Relaxation of a shock in a biased exclusion process with up to 2 particles a site

A particle hops from a site with a to a neighbour with b at rate u(a)v(b) times 3/4 to the right and 1/4 to the left, where u(1…2) = 2, 3 and v(0…1) = 1, 3. Detailed balance makes minus the generator similar to a symmetric H = Σhᵢ on the infinite chain. Bound Δ, the infimum of its positive spectrum over finite changes to the empty chain, the full chain and the kink that is empty on the left and full on the right.

All bounds are rounded outwards (lower ones down, upper ones up). The percentage width comes from the printed bounds, as does the percentage after “more than”, which is rounded up.

By occupations, minus the generator has these nonzero blocks on one bond:
01 10: [[1,−1], [−3,3]]/2, eigenvalues 0, 2
02 11 20: [[3,−3,0], [−18,24,−6], [0,−9,9]]/4, characteristic polynomial x(16x² − 144x + 207), eigenvalues 0, (18 − 3√13)/4, (18 + 3√13)/4
12 21: [[9,−9], [−27,27]]/4, eigenvalues 0, 9
The largest eigenvalue of any block is at most 9. The slowest blocks on two bonds are
001 010 100: [[1,−1,0], [−3,4,−1], [0,−3,3]]/2, characteristic polynomial x(4x² − 16x + 13), eigenvalues 0, (4 − √3)/2, (4 + √3)/2
002 011 020 101 110 200: [[3,−3,0,0,0,0], [−18,26,−6,−2,0,0], [0,−9,12,0,−3,0], [0,−6,0,8,−2,0], [0,0,−18,−6,30,−6], [0,0,0,0,−9,9]]/4, characteristic polynomial x(64x⁵ − 1408x⁴ + 10780x³ − 34716x² + 48483x − 23868), eigenvalues 0, 1.14, 1.99, 2.46, 7.41, …
012 021 102 111 120 201 210: [[11,−9,−2,0,0,0,0], [−27,30,0,−3,0,0,0], [−6,0,9,−3,0,0,0], [0,−18,−18,48,−6,−6,0], [0,0,0,−9,18,0,−9], [0,0,0,−9,0,11,−2], [0,0,0,0,−27,−6,33]]/4, eigenvalues 0, 1.34, 2.42, 2.89, 8.93, …
022 112 121 202 211 220: [[3,−3,0,0,0,0], [−18,33,−9,−6,0,0], [0,−27,36,0,−9,0], [0,−9,0,12,−3,0], [0,0,−27,−18,51,−6], [0,0,0,0,−9,9]]/4, eigenvalues 0, 1.49, 2.31, 5.28, 10.6, …

Upper bounds. A lone particle or hole has the band w(1 − (√3/2)cos k), with w = 2 or 9, so Δ ≤ 0.267950. A kink's sector has exactly one zero mode, so by min–max the second level of any truncation is at least Δ. The configurations …00122…, …001022…, …002122…, …0010022…, …0011122…, …0022122… give [[11,−2,−9,0,0,0], [−6,11,0,−2,−3,0], [−27,0,39,0,−3,−9], [0,−6,0,11,0,0], [0,−18,−18,0,59,0], [0,0,−27,0,0,39]]/4, whose lowest level is about 0.266 and whose second is at most 2.01. A droplet, a few particles in the empty chain or holes in the full one, has no zero mode, so its first level counts. It is taken up to translation, at k = 0. Keeping more and more configurations:
sector of | configurations kept | Δ ≤ | seconds, including any abandoned larger truncations
…0022… | 5, 19, 147 | 3.07, 1.37, 0.575 | 0.7
…00122… | 6, 22, 164 | 2.01, 1.08, 0.535 | 0.7
…00200… | 3, 5, 9, 15, 31 | 0.831, 0.693, 0.613, 0.575, 0.549 | 0.04
…002100… | 8, 19, 53, 134, 526 | 1.25, 0.988, 0.895, 0.864, 0.837 | 1
…22022… | 3, 5, 9, 15, 31 | 1.61, 1.41, 1.37, 1.36, 1.36 | 0.05
…220122… | 8, 19, 53, 134, 526 | 2.14, 1.81, 1.74, 1.73, 1.73 | 1

Lower bounds. Let εₘ be the least nonzero level of m consecutive terms with open ends. Terms more than 1 apart commute, so their products are ≥ 0, and ‖h‖ ≤ 9. Squaring the block and adding its translates, as Knabe did, then gives Δ ≥ (mεₘ − 9)/(m − 1), which no length below makes positive. More flexibly, a semidefinite program makes Σᵢⱼhᵢhⱼ/(m − |i − j|) − γΣhᵢ/m + Y⊗1 − 1⊗Y ≥ 0 on the block, where Y acts on the excited states of m − 1 terms, within each class of strings that they connect. Over all translates Y cancels and only distant products are missing, so H² ≥ γH and Δ ≥ γ.
m | largest matrix | εₘ ≥ | particles in it | unknowns in Y | γ | seconds
2 | 7 | 1.133 | 1 | 5 | 0.128 | 0.02
3 | 19 | 0.7752 | 1 | 57 | 0.267949 | 0.05
4 | 51 | 0.5987 | 1 | – | not run | 0.01
5 | 141 | 0.4999 | 1 | – | not run | 0.05
6 | 393 | 0.4394 | 1 | – | not run | 0.3

What mattered at m = 3. Each version of that inequality is limited by a worst block state (uncertified), whose products at distance 0, 1, … add up to about the best γ, in units of its energy. With Y = 0 it has 36, 46, 18% of its energy on successive terms, whereas Y forces equal shares.
version | % of its energy in the leading parts of h, by particles n on the bond | products by distance | γ
Y = 0 | n = 2: 61, n = 3: 39 | 5.052, −5.355, ≈0 | none
no products beyond distance 1 | n = 1: 100 | 2.000, −1.732 | 0.267949
full | n = 1: 100 | 2.000, −1.732, ≈0 | 0.267949

So 0.267949 ≤ Δ ≤ 0.267950, a width of under 0.001% of the upper bound. No kink or droplet has a positive level more than 0.00038% below the lower of the lone particle's and hole's bands.